The best shape of cluster for the spinless t–V model on the stacked Lieb lattice at n = 1/2

Spinless fermions move on an infinite three-dimensional lattice with sites A, B and C in each cell. Each cell's bonds, with the far end's cell offset in brackets, are of three types:
  α: A–B, A–C, B–A(1,0,0), C–A(0,1,0), with t = 1, V = 1
  β (between layers): A–A(0,0,1), with t = 0.25, V = 0.25
  γ (between layers): B–B(0,0,1), C–C(0,0,1), with t = 0.25, V = 0.25
Coordination numbers are 6 for A, and 4 for B and C.

  H = Σ_bonds [−t T_ij + V q_i q_j],

with T_ij = c†_i c_j + h.c. and q_i = n_i − ½. There are n = 1/2 fermions per site, or 3/2 per cell, and e is the ground-state energy per site.

Which of these clusters of nine sites gives the highest lower bound on e? Sites are named by position, so B100 is site B of cell (1,0,0).
  (a) B001 B002 B010 A100 C100 A101 B101 A110 B110
  (b) A011 B011 C100 C101 C102 A110 A111 B111 A211
  (c) A011 B011 B012 C100 C101 A111 A112 B112 C112
  (d) A011 B011 B012 C101 A110 A111 B111 C111 A112
  (e) A010 B010 A011 B011 A100 C100 A110 B110 C110
  (f) A000 B000 A001 B001 A002 B002 B003 B004 A101
  (g) A000 B000 C000 A001 B001 C001 A010 B010 A011
  (h) A010 B010 B011 C100 C101 A110 C110 A111 C111
  (i) B010 B011 C100 C101 A110 B110 C110 A111 B111

Bounds are rounded outwards (lower ones down, upper ones up). Gaps come from the printed numbers.

Averaging a ground state over the lattice's symmetries keeps its energy and gives equivalent terms equal means. The equivalent sites are B ~ C. So if a cluster operator h has the same total coefficient, for each type of term, as one cell of H, then 3e = ⟨h⟩, which is at least the lowest level λ of h over all sectors of particle number. Particle–hole symmetry makes a chemical potential unnecessary. A cluster's means refer to the lowest state of h, or to a mixture if there are several. A cell has four α bonds, one β bond and two γ bonds, so with the sites numbered as listed, equal weights are:
cluster | bonds | shape | weight of a bond (α, β, γ) | of a site (A, B)
(a) | α 16 38 45 58 67 89, β 46, γ 12 | tree | 2/3, 1, 2 | 1/3, 1/3
(b) | α 12 27 36 47 78 89, β 67, γ 34 45 | 4-ring, five dangling sites | 2/3, 1, 1 | 1/4, 2/5
(c) | α 12 26 37 56 78 79, β 67, γ 23 45 | 4-ring, five dangling sites | 2/3, 1, 1 | 1/3, 1/3
(d) | α 12 26 39 46 67 68, β 56 69, γ 23 | 4-ring, five dangling sites | 2/3, 1/2, 2 | 1/4, 2/5
(e) | α 12 27 34 56 67 78 79, β 13, γ 24 | 4-ring, five dangling sites | 4/7, 1, 2 | 1/4, 2/5
(f) | α 12 34 49 56, β 13 35, γ 24 46 67 78 | two 4-rings, three dangling sites | 1, 1/2, 1/2 | 1/4, 2/5
(g) | α 12 13 37 45 46 69 78, β 14 79, γ 25 36 | three 4-rings, one dangling site | 4/7, 1/2, 1 | 1/4, 2/5
(h) | α 12 26 38 46 58 67 89, β 68, γ 23 45 79 | three 4-rings, one dangling site | 4/7, 1, 2/3 | 1/3, 1/3
(i) | α 15 28 35 48 56 57 89, β 58, γ 12 34 69 | three 4-rings, one dangling site | 4/7, 1, 2/3 | 1/2, 2/7

Upper bounds come from trial states. Uncorrelated sites, filled at random, have energy 0. A Hartree–Fock state in a doubled cell (densities that differ by up to 0.63 on equivalent sites) gives e ≤ −0.7940. Separate rods holding 11/21 of the bonds, in matrix-product states of bond dimension 50, give e ≤ −0.7067. A gap is the distance from a lower bound to −0.7940, relative to the energy 0.7940 gained over the uncorrelated sites.

N lists the particle numbers in one optimal mixture, with uncertified probabilities.
cluster | equal weights | optimized weights | gap | N | seconds
(a) | −1.2392 | −1.1220 | 41% | 4 (0.50), 5 (0.50) | 0.2
(b) | −1.2269 | −1.0134 | 28% | 4 (0.50), 5 (0.50) | 0.2
(c) | −1.0901 | −1.0048 | 27% | 2 (0.030), 3 (0.425), 4 (0.045), 5 (0.045), 6 (0.425), 7 (0.030) | 0.2
(d) | −1.0765 | −0.9193 | 16% | 3 (0.41), 4 (0.09), 5 (0.09), 6 (0.41) | 0.3
(e) | −1.1148 | −0.9236 | 16% | 3 (0.09), 4 (0.41), 5 (0.41), 6 (0.09) | 0.4
(f) | −1.4518 | −1.1728 | 48% | 3 (0.22), 4 (0.28), 5 (0.28), 6 (0.22) | 0.7
(g) | −1.1545 | −1.0854 | 37% | 3 (0.02), 4 (0.48), 5 (0.48), 6 (0.02) | 0.6
(h) | −1.0535 | −0.9953 | 25% | 3 (0.05), 4 (0.45), 5 (0.45), 6 (0.05) | 0.3
(i) | −0.9581 | −0.9198 | 16% | 4 (0.50), 5 (0.50) | 0.1

Cluster (d) is best after optimization, while with equal weights (i) is best. More bonds do not settle it: (g) has 11, against 9 in (d). Reweighting helps (f) most, by 0.2790.

The weights of (f) round to
  h = −0.07 T_12 − 2.05 T_34 − 1.8 T_49 − 0.08 T_56 − 0.12 T_13 − 0.13 T_35 − 0.25 T_24 − 0.25 T_46 + 0.02 q_1 q_2 + 1.9 q_3 q_4 + 2.07 q_4 q_9 + 0.01 q_5 q_6 + 0.12 q_1 q_3 + 0.13 q_3 q_5 + 0.25 q_2 q_4 + 0.25 q_4 q_6.
With 0, 1, 2, … fermions the lowest levels are about 1.19, −3.27, −3.43, −3.518, −3.518, −3.518, −3.518, −3.43, −3.27, 1.19. The proved minimum gives e ≥ −3.5183/3 ≥ −1.1728.

For (d), h is the sum over rows of the coefficient times the average of the operators.
operators | equal share | mean at equal shares (uncertified) | optimized coefficient, rounded
T_ij on α bonds, total −4:
  T_12 | 1/6 | 0.91 | −0.32
  T_26 | 1/6 | 0.27 | −1.02
  T_39 | 1/6 | 0.96 | −0.08
  T_46, T_67, T_68 | 1/2 | 0.53 | −2.58
T_ij on β bonds, total −0.25:
  T_56 | 1/2 | 0.08 | −0.12
  T_69 | 1/2 | 0.02 | −0.13
q_i q_j on α bonds, total 4:
  q_1 q_2 | 1/6 | −0.22 | 0.52
  q_2 q_6 | 1/6 | −0.04 | 1.99
  q_3 q_9 | 1/6 | −0.23 | −0.21
  q_4 q_6, q_6 q_7, q_6 q_8 | 1/2 | −0.12 | 1.7
q_i q_j on β bonds, total 0.25:
  q_5 q_6 | 1/2 | −0.07 | 0
  q_6 q_9 | 1/2 | −0.01 | 0.25
The terms that leave no choice add −0.5 T_23 + 0.5 q_2 q_3.
The levels are about 1.19, −2.13, −2.737, −2.758, −2.758, −2.758, −2.758, −2.737, −2.13, 1.19. The proved minimum gives e ≥ −2.7579/3 = −0.9193. Equal weights let ⟨T_39⟩ exceed ⟨T_26⟩ by 0.69, and the optimum brings both to about 0.48.

The gap 0.1253 of (d) splits among the terms of H by the difference of their uncertified means:
term | coefficient per site | mean in the bound | in the best trial state | part of the gap
T_ij on α bonds | −4/3 | 0.4771 | 0.4383 | 0.0517
T_ij on β bonds | −1/12 | 0.0580 | 0.0136 | 0.0037
T_ij on γ bonds | −1/6 | 0.6737 | 0.2083 | 0.0776
q_i q_j on α bonds | 4/3 | −0.1033 | −0.1139 | −0.0141
q_i q_j on β bonds | 1/12 | −0.0390 | −0.0440 | −0.0004
q_i q_j on γ bonds | 1/6 | −0.1501 | −0.1096 | 0.0068

Two shapes can share H, each adding its own λ. Pairing (d) with (f) gives −0.8908, with (e) −0.9080, with (b) −0.9088, with (g) −0.9158, with (i) −0.9179, with (h) −0.9186 and with (c) −0.9192, and pairing it with (a) gains nothing at this precision.

Result: −0.8908 ≤ e ≤ −0.7940, a gap of 12%. The lower bound comes from pairing (d) with (f), by a separate certificate that is not shown.

With V set to zero, the optimized bounds become (a) −0.9540, (b) −0.8700, (c) −0.8515, (d) −0.7877, (e) −0.7791, (f) −0.9863, (g) −0.9205, (h) −0.8515 and (i) −0.7930, so now (e) is best.